The second G level of four bosons on a centre of charge 4, by projecting the repulsion

Four identical spinless bosons of unit mass and charge −1 move around a fixed charge Z = 4. In the continuum and in atomic units, H = Σᵢ(pᵢ²/2 − 4/rᵢ) + Σᵢ<ⱼ 1/rᵢⱼ. The sector G has L = 4 and even parity, with multiplets at E₁ ≤ E₂ ≤ …. Enclose E₂.

Bounds and ranges are rounded outwards (lower ends down, upper ends up), with levels without repulsion and the blocks' levels rounded down. The shares kept and each step's gap come from the printed numbers.

Without repulsion the orbitals lie at −8/n², and G begins with 1s³5g at −24.32; 1s³6g at −24.223; 1s³7g at −24.164. So E₂ ≥ −24.223. As Z → ∞ the second level becomes 1s³6g. The hydrogenic Slater integrals of 1s³6g, in units of Z, are F⁰ = 5/8 for 1s²; F⁰ = 0.02778, G⁴ = 1.071×10⁻⁷ for 1s6g.

For a projector P on pair functions, Cauchy–Schwarz gives 1/r₁₂ ≥ P(P r₁₂ P)⁻¹P (Bazley). With a single function this replaces ⟨1/r₁₂⟩ by 1/⟨r₁₂⟩. At Z = 4 the six pairs of 1s³6g G are:
pair | number | ⟨1/r₁₂⟩ | ⟨r₁₂⟩ | share kept
1s² S | 3 | F⁰ = 2.500 | 0.5469 | 73%
1s6g G | 3 | F⁰ + G⁴/9 = 0.1111 | 11.01 | 82%
Summed over pairs, that keeps 5.76 of a repulsion of 7.83.

Let P cover all pairs from 1s, 5g–6g, so that a boson outside this set feels no repulsion. Lower all omitted orbitals of each l to the first of them, written for instance ≥7g (Fox). This comparison Hamiltonian splits into blocks. The inner block, with all four in the set, has 63 states, starting at −18.501 and −18.328. The others have infinitely degenerate levels. Here are the lowest few, one for each symmetry of the core, which is named by its largest component:
1s³ S + ≥7g: −18.515 − 8/49 ≥ −18.679
1s² S + ≥2p, ≥4f: −14.172 − 8/4 − 8/16 ≥ −16.672
1s²6g G + ≥2s: −14.248 − 8/4 ≥ −16.248
The first undercuts −18.328, so E₂ ≥ −18.679.

Next we add hydrogenic shells or compact orbitals r^(l+j) exp(−8r), j = 0, 1, …, whose one-boson levels are also replaced by lower bounds. Compact (1,1) means one s and one p in all. At each step E₂ lies above the lesser of the two block columns, and below full CI in the same orbitals, all verified in interval arithmetic. Gaps are relative to 6.920, the best CI energy's rise above −24.223, and times leave out the integrals and the other moves.
step | added | states | inner block's second level | lowest other block | CI | gap | seconds | other moves tried, and their gaps
1 | 1s, 5g–6g | 63 | −18.328 | S + ≥7g at −18.679 | −16.251 | 35% | 0.2 | –
2 | compact (1,1) | 112 | −17.703 | S + ≥7g at −18.053 | −16.534 | 22% | 0.06 | 7g–8g: 31%
3 | compact (2,2,1) | 448 | −17.376 | S + ≥7g at −17.727 | −16.852 | 13% | 0.2 | 7g–8g: 18%
4 | 7g–8g | 2132 | −17.556 | S + ≥9g at −17.662 | −17.089 | 8.3% | 0.4 | compact (3,3,2,1): 8.9%
5 | compact (3,3,2,1) | 6072 | −17.429 | S + ≥9g at −17.535 | −17.220 | 4.6% | 1 | 9g–10g: 7.5%
6 | compact (5,4,3,2) | 16008 | −17.379 | S + ≥9g at −17.484 | −17.279 | 3.0% | 2.5 | 9g–10g: 3.8%
7 | 9g–10g | 31327 | −17.397 | S + ≥11g at −17.452 | −17.301 | 2.2% | 4.8 | –
8 | 11g | 42507 | −17.399 | S + ≥12g at −17.441 | −17.303 | 2.0% | 8.1 | –
Step 4 moves the limiting block's ≥7g to ≥9g, worth 8(1/49 − 1/81) = 0.0645, and the bound, now set by S + ≥9g, gains 0.065. Step 7 moves the limiting block's ≥9g to ≥11g, worth 8(1/81 − 1/121) = 0.0326, and the bound, now set by S + ≥11g, gains 0.032. The block S + ≥12g still limits the last step. Further shells weren't added, within the limits set on the ladder. Thus −17.441 ≤ E₂ ≤ −17.303, from step 8.

These diagnostics are uncertified, and use unrounded values. The last CI state's repulsion of 6.03 comes mainly from the pair symmetries below. The fourth column is the share that the projection misses in each step's own CI state, or a dash if that has no such pairs. The last is how far the second inner level, whichever state that then is, falls if this symmetry's repulsion is dropped.
symmetry | pairs | repulsion | missed at steps 1–8 | fall
S | 2.99 | 5.92 | 27%, 6.7%, 2.8%, 2.8%, 1.8%, 1.4%, 1.4%, 1.4% | 6.62
G | 2.99 | 0.0962 | 12%, 12%, 12%, 1.3%, 1.3%, 1.3%, 0.26%, 0.10% | 0.208
P° | 0.01 | 0.0133 | –, 21%, 7.1%, 7.1%, 3.5%, 2.7%, 2.7%, 2.7% | 0.0156
In all 0.083 is missed, 99% of it in S pairs, against a last gap of 0.138 that includes a drop of 0.042 to the block S + ≥12g. Traces aside, the CI state (in brackets, the inner block's) has 2.993 (2.994) s, 0.006 (0.006) p and 1.000 (1.000) g bosons, and in unscreened orbitals it includes 38% (38%) 1s³10g, 18% (17%) 1s³9g, 13% (12%) 1s³7g and 11% (14%) 1s³11g.

The G continuum starts at the lowest S level of three bosons, which a separate calculation puts in [−17.30, −17.29]. So E₂ is bound by 0.003 to 0.151. Step 8's other eigenvalues put E₁ in [−17.441, −17.310]. With the inner block's next level in place of its second, the best step gives only E₃ ≥ −17.441, which proves no gap above E₂.

Beyond first order, Δ = E₂ + (109/72)Z² − 1.95833Z lies in [−1.053, −0.914]. Projection and CI at other charges give:
Z = 6 (1s, 5g–11g + 14 compact): E₂ in [−43.833, −43.670], Δ in [−1.083, −0.919]
Z = 10 (1s, 5g–8g + 25 compact): E₂ in [−132.943, −132.731], Δ in [−1.138, −0.925]